Weighted clusters for the spin-1/2 J–Q model on the stacked star lattice, J = (1, 0.5, 0.8), Q = 0.5

Spins 1/2 sit on the infinite stacked star lattice (identical layers directly above each other). Its 3D cell has six sites (A1 to A6), and A6(0,−1,0) is A6 shifted by (0,−1,0) cells. Each cell's 15 bonds form three symmetry classes:
class 1, J₁ = 1: A1–A2, A1–A3, A2–A3, A4–A5, A4–A6, A5–A6 (in a layer, making triangles)
class 2, J₂ = 0.5: A1–A6(0,−1,0), A2–A4, A3–A5(−1,0,0) (in a layer, making dimers)
class 3, J₃ = 0.8: A1–A1(0,0,1), A2–A2(0,0,1), A3–A3(0,0,1), A4–A4(0,0,1), A5–A5(0,0,1), A6–A6(0,0,1) (between layers, making chains)
H = Σ J Sᵢ·Sⱼ − Q Σ R counts each bond once, with Q = 0.5 and ħ = 1. Each cell has a term R on the rings A1–A1(0,0,1)–A6(0,−1,1)–A6(0,−1,0), A2–A2(0,0,1)–A4(0,0,1)–A4 and A3–A3(0,0,1)–A5(−1,0,1)–A5(−1,0,0). On a ring 1–2–3–4, R = Π₁₂Π₃₄ + Π₁₄Π₂₃, with the singlet projector Πᵢⱼ = 1/4 − Sᵢ·Sⱼ. Bound the ground-state energy per site, e.

Bounds are rounded outwards (lower ones down, upper ones up). Unless stated otherwise, gaps and percentages come from the printed numbers.

Let c₁, c₂, c₃ be the means of ⟨S·S⟩ over each class and r that of ⟨R⟩ over the rings. Then e = c₁ + 0.25 c₂ + 0.8 c₃ − 0.25 r. One bond has S·S = −3/4, 1/4 at total spin 0, 1, with levels −0.75, 0.25 in class 1; −0.375, 0.125 in class 2; −0.6, 0.2 in class 3. R lies between 0 and 3/2. Term by term, e ≥ −(3/2) × 0.75 − (1/2) × 0.375 − 0.6 = −1.9125.

Any state bounds e from above. These repeat a unit along the given cell vectors, perhaps with commuting or disjoint gates on top, so that interval arithmetic can evaluate them on the infinite lattice.
optimized unit | repeated by | e ≤
twelve unentangled spins | (1,0,0) (0,1,0) (0,0,2) | −0.5125 + 10⁻⁶
one 12-site cluster | (1,0,0) (0,1,0) (0,0,2) | −0.6334
one 12-site cluster joined by three 4-site gates | (1,0,0) (0,1,0) (0,0,2) | −0.7072

For Anderson's cluster bound, spread one cell's total couplings, 6 for c₁, 1.5 for c₂, 4.8 for c₃ and −1.5 for r, over the matching terms in a cluster, to make an operator W. Averaged over its symmetry copies, ⟨W⟩ = 6e in the ground state, so e ≥ λ/6 for its lowest eigenvalue λ. The weights can be tuned, and other terms added with weights that cancel over equivalent places, since neither changes that average. These are six of 40 clusters tried with tuned weights, each the best trade-off of bound and simplicity in its size range, except IV, picked as a weaker contrast:
I, a class-2 bond with five of its eight neighbours: A1, A6(0,−1,0), A1(0,0,1), A1(0,0,−1), A6(0,−1,1), A6(0,−1,−1), A2
II, A1 with its five neighbours and two further sites: A1, A6(0,−1,0), A2, A3, A1(0,0,1), A1(0,0,−1), A6(0,−1,1), A6(0,−1,−1)
III, A1 with its five neighbours and four further sites: A1, A6(0,−1,0), A2, A3, A1(0,0,1), A1(0,0,−1), A6(0,−1,1), A6(0,−1,−1), A1(0,0,2), A1(0,0,−2)
IV, a square with eight of its twelve neighbours: A1, A1(0,0,1), A6(0,−1,1), A6(0,−1,0), A2, A3, A2(0,0,1), A3(0,0,1), A4(0,−1,0), A5(0,−1,0), A4(0,−1,1), A5(0,−1,1)
V, a class-1 bond with its seven neighbours and four further sites: A1, A2, A3, A4, A6(0,−1,0), A1(0,0,1), A1(0,0,−1), A2(0,0,1), A2(0,0,−1), A4(0,0,1), A4(0,0,−1), A6(0,−1,1), A6(0,−1,−1)
VI, a square with its twelve neighbours: A1, A1(0,0,1), A6(0,−1,1), A6(0,−1,0), A1(0,0,−1), A1(0,0,2), A6(0,−1,−1), A6(0,−1,2), A2, A3, A2(0,0,1), A3(0,0,1), A4(0,−1,0), A5(0,−1,0), A4(0,−1,1), A5(0,−1,1)

The table has certified lower bounds on e, with the number of free weights in brackets. The gap is from a row's best bound to the best trial state's energy, relative to 0.6760, that state's depth below the infinite-temperature energy −0.03125.
cluster | sites | bonds by class | equal weights | tuned weights | added pair terms | added four-site terms | gap | seconds
I | 7 | 1+3+4 | −1.1853 | −1.0156 (2) | −1.0048 (4) | −1.0048 (12) | 44% | 0.1
II | 8 | 3+3+4 | −1.0021 | −0.8252 (3) | −0.8252 (5) | −0.8252 (13) | 17% | 0.3
III | 10 | 3+3+6 | −0.9360 | −0.8198 (4) | −0.8156 (9) | −0.8135 (41) | 16% | 0.9
IV | 12 | 12+2+6 | −1.0995 | −1.0287 (2) | −1.0280 (3) | −1.0266 (12) | 47% | 1
V | 13 | 5+6+8 | −0.9125 | −0.8105 (4) | −0.8000 (12) | not run | 14% | 1
VI | 16 | 12+4+10 | −0.9577 | −0.8050 (5) | −0.7925 (9) | not run | 13% | 13
On VI, tuned weights close 61% of the gap from −0.9577 and added pair terms 5.0%. The 10 sites of III beat the 12 of IV by 0.2131.

Number the sites of V from 1 to 13. Each row's terms share its weight evenly.
for | terms | equal weight | mean in a ground state of that W | tuned weight
c₁ | 1–2 | 1.2 | −0.292 | 2.6
c₁ | 1–3, 2–3 | 2.4 | −0.135 | 3.4
c₁ | 6–8, 7–9 | 2.4 | −0.455 | 0
c₂ | 1–5, 2–4 | 0.5 | −0.272 | 2.8
c₂ | 6–12, 7–13, 8–10, 9–11 | 1 | −0.346 | −1.3
c₃ | 1–6, 1–7, 2–8, 2–9 | 2.4 | −0.341 | 5.3
c₃ | 4–10, 4–11, 5–12, 5–13 | 2.4 | −0.449 | −0.5
r | 1–6–12–5, 2–8–10–4, 7–1–5–13, 9–2–4–11 | −1.5 | 0.886 | −1.5
Equal weights let c₁ be −0.455 on 6–8 but −0.135 on the equivalent 1–3. Tuning gives these two terms the weights 0 and 1.7, and both means become −0.165 in a mixture of the tuned W's lowest states. For total Sᶻ = 1/2, 3/2, 5/2, 7/2, 9/2, W's lowest levels are −4.8631, −4.8493, −4.8218, −4.7092, −4.4907, and no other sector goes below the least of them. With these rounded weights, interval Cholesky factorization proves W ≥ −4.8632, so e ≥ −0.8106. The table's −0.8105 comes from a separate certificate, with the weights tuned to seven decimals.

That optimum still tells apart operators that the lattice makes equivalent. Added terms equalize the sets (a), (b) and (c) in turn, each the best of up to four tried, using five of the eight further free weights.
set | added terms | mean just before its turn | weight
(a) | S·S on 1–12, 1–13, 2–10, 2–11 | 0.219 | −2.049
(a) | S·S on 4–8, 4–9, 5–6, 5–7 | 0.239 | 2.049
(b) | S·S on 1–10, 1–11, 2–12, 2–13 | −0.087 | 0.612
(b) | S·S on 3–10, 3–11, 3–12, 3–13 | −0.178 | −0.515
(b) | S·S on 4–6, 4–7, 5–8, 5–9 | −0.102 | −0.097
(c) | S·S on 1–4, 2–5 | 0.111 | −0.335
(c) | S·S on 3–4, 3–5 | 0.122 | −0.25
(c) | S·S on 6–10, 7–11, 8–12, 9–13 | 0.146 | 0.585
The eight earlier weights are now 2.446, 3.489, 0.065, 2.849, −1.349, 5.939, −1.139, −1.5. With this rounding, W ≥ −4.8005, so e ≥ −0.8001, a gain of 0.0105. With unrounded weights, the three steps bring 49%, 28% and 23% of the gain. The table's −0.8000 comes from a separate certificate, with all twelve free weights tuned to seven decimals.

The best lower bound is the table's entry for VI with added pair terms, whose certificate isn't printed. So −0.7925 ≤ e ≤ −0.7072, which is 0.1947 to 0.2800 below the unentangled state's −0.5125. Diagonalizing 18 sites with periods (1,0,0) (0,1,0) (0,0,3) gives an uncertified −0.7103.
uncertified mean | optimum of cluster VI | best trial state | difference × coefficient in e
c₁ | −0.1600 | −0.1259 | 0.0341
c₂ | −0.4023 | −0.4032 | −0.0002
c₃ | −0.3580 | −0.3220 | 0.0288
r | 0.9821 | 0.8919 | 0.0226
The last column adds up to 0.0853, which is cluster VI's gap.

Retuning cluster V, without added terms, at other values of Q gives these bounds, beside its uncertified means:
Q | e ≥ | c₁ | c₂ | c₃ | r
−0.1 | −0.5543 | −0.21 | −0.25 | −0.40 | 0.69
0.1 | −0.6293 | −0.20 | −0.31 | −0.39 | 0.81
0.3 | −0.7152 | −0.18 | −0.37 | −0.38 | 0.91
0.7 | −0.9133 | −0.15 | −0.47 | −0.34 | 1.06
0.9 | −1.0219 | −0.14 | −0.51 | −0.32 | 1.11
1.3 | −1.2517 | −0.11 | −0.56 | −0.29 | 1.18
Used as a trial state at another Q, the original ground state has energy e + (−0.5 r)(Q − 0.5), which can't be below that row's bound. Since e ≤ −0.7072, Q = 1.3 gives r ≤ (−1.2517 + 0.7072)/(−0.4) ≤ 1.362 and Q = −0.1 gives r ≥ (−0.5543 + 0.7072)/0.3 ≥ 0.509.